The monomer–dimer gas on a two-dimensional net with coordination 4 and 6

The infinite net has sites A, B and C in each cell (r₁,r₂). The bonds are A–A(0,1), A–B, A–C(1,−1), B–B(0,1), B–C, B–C(−1,0), B–C(0,−1), C–C(0,1) and their translates, where a bare letter means cell 0. Dimers cover bonds, no two sharing a site, with activity z = 1/2. Bound the pressure p = lim (ln Z)/N per site.

Bounds are rounded outwards (lower ones down, upper ones up). Gaps and percentages come from the printed numbers.

By Heilmann–Lieb the matching polynomial's roots are real, with squares x ≤ 4(6 − 1) = 20. So p is the mean of g(x) = ½ ln(1 + (1/2)x), whose derivatives alternate in sign. By Godsil, ⟨xᵏ⟩ counts closed walks of length 2k on the tree of self-avoiding paths.

From A, the paths of 1, 2, … steps number 4, 16, 76, 336, 1428, and the closed walks of 2, 4, … steps 4, 4² + 2×3 + 2×5 = 32, 4³ + 2×4×16 + 2×3² + 2×5² + 76 = 336, then 4096 and 54588.
From B or C, the paths of 1, 2, … steps number 6, 28, 120, 502, 2092, and the closed walks of 2, 4, … steps 6, 6² + 3 + 5×5 = 64, 6³ + 2×6×28 + 3² + 5×5² + 120 = 806, then 10996 and 157284.
With two rings of 3 bonds per cell, the mean first departs from that on the tree of all non-reversing paths at k = 3: 1960/3 − 6×2/3 = 1948/3.

For k = 0, 1, …, the moments mₖ = ⟨xᵏ⟩ begin 1, 16/3, 160/3, 1948/3, 8696, 123052, 5412256/3, 81326408/3. The means of (20 − x)xᵏ begin 44/3, 160/3, 1252/3, 12872/3, 50868, 1970864/3.

A Gauss, Radau or Lobatto rule replaces the spectrum by a few weighted nodes with the same moments up to order K, fixing none, one or both ends of x's range as nodes. The others are the roots of a polynomial that is orthogonal under the weight which vanishes at those ends. The rule integrates a Hermite interpolant of g, whose remainder has one sign, so rules with a node at 0 give lower bounds and the others upper bounds.
K = 1: Lobatto gives (11/15) g(0) + (4/15) g(20), so p ≥ 0.319.
   Gauss gives g(16/3), so p ≤ 0.650.
K = 2: Radau gives (7/15) g(0) + (8/15) g(10), so p ≥ 0.477.
   Radau gives (121/135) g(40/11) + (14/135) g(20) ≈ 0.4643 + 0.1243, so p ≤ 0.589.
K = 3: Lobatto gives 0.3925 g(0) + 0.55982 g(313/40) + (116/2435) g(20) ≈ 0 + 0.4456 + 0.0571, so p ≥ 0.502.
   Gauss, from the roots of 56x² − 821x + 1392, gives 0.68581 g(1.9566) + 0.3142 g(12.70) ≈ 0.2339 + 0.3134, so p ≤ 0.548.
K = 4: Radau, from the roots of 348x² − 6608x + 23711, gives 0.2964 g(0) + 0.4953 g(4.803) + 0.20826 g(14.185) ≈ 0 + 0.3032 + 0.2177, so p ≥ 0.520.
   Radau, from the roots of 1843x² − 22878x + 30751, gives 0.6155 g(1.534) + 0.36181 g(10.88) + 0.022643 g(20) ≈ 0.1752 + 0.3369 + 0.0271, so p ≤ 0.540.
K = 5: Lobatto, from the roots of 30751x² − 518806x + 1585739, gives 0.2655 g(0) + 0.47332 g(4.0093) + 0.25039 g(12.862) + 0.01076 g(20) ≈ 0 + 0.26036 + 0.25110 + 0.01290, so p ≥ 0.5243.
   Gauss, from the roots of 21085x³ − 491526x² + 2773001x − 2265812, gives 0.49447 g(0.98026) + 0.355354 g(7.2865) + 0.150173 g(15.045) ≈ 0.09861 + 0.27281 + 0.16089, so p ≤ 0.5324.
K = 6: Radau, from the roots of 566453x³ − 15663702x² + 121185281x − 228398708, gives 0.217417 g(0) + 0.408087 g(2.78825) + 0.260222 g(9.27849) + 0.114274 g(15.5855) ≈ 0 + 0.1781 + 0.2251 + 0.1242, so p ≥ 0.5274.
   Radau, from the roots of 394747x³ − 8388358x² + 41812679x − 28840632, gives 0.4533 g(0.8192) + 0.35715 g(6.3208) + 0.18446 g(14.110) + 0.005088 g(20) ≈ 0.07781 + 0.25458 + 0.19242 + 0.00610, so p ≤ 0.5310.

Gaps are relative to the last row's midpoint, p ≈ 0.529, and K = 9 is skipped.
K | p ≥ | p ≤ | gap/p
6 | 0.5274 | 0.5310 | 0.68%
7 | 0.5280 | 0.5297 | 0.32%
8 | 0.52861 | 0.52934 | 0.14%
10 | 0.52885 | 0.52902 | 0.032%
11 | 0.528885 | 0.528960 | 0.014%
These rules and 11 exact moments took 0.7 s. The Mayer series begins 4/3 − 10/3 + 487/36 − 1087/16 ≈ −56.41, with growing terms. Over a range of z, K = 8 gives:
z | p ≥ | p ≤
1/8 | 0.222993 | 0.222997
1/4 | 0.354990 | 0.355057
1/2 | 0.52861 | 0.52934
1 | 0.7398 | 0.7441
2 | 0.980 | 0.996
5 | 1.328 | 1.376

The covered share of the sites is ρ = ⟨zx/(1 + zx)⟩. Its derivatives in x alternate too, and the rules without the top node are Padé approximants. These are the first few.
ρ ≤ 16z/(3 + 16z) ≤ 0.7273
ρ ≥ 16z/(3 + 30z) ≥ 0.4444
ρ ≤ (896z + 4176z²)/(168 + 2463z + 4176z²) ≤ 0.6106
ρ ≥ (5568z + 50048z²)/(1044 + 19824z + 71133z²) ≥ 0.5322
ρ ≤ (337360z + 4490816z² + 6797436z³)/(63255 + 1474578z + 8319003z² + 6797436z³) ≤ 0.5741
K = 11 gives 0.55992 ≤ ρ ≤ 0.56050. The Bethe approximation, which ignores rings, gives p ≈ 0.52938, and that lies 0.079% of p above the upper bound.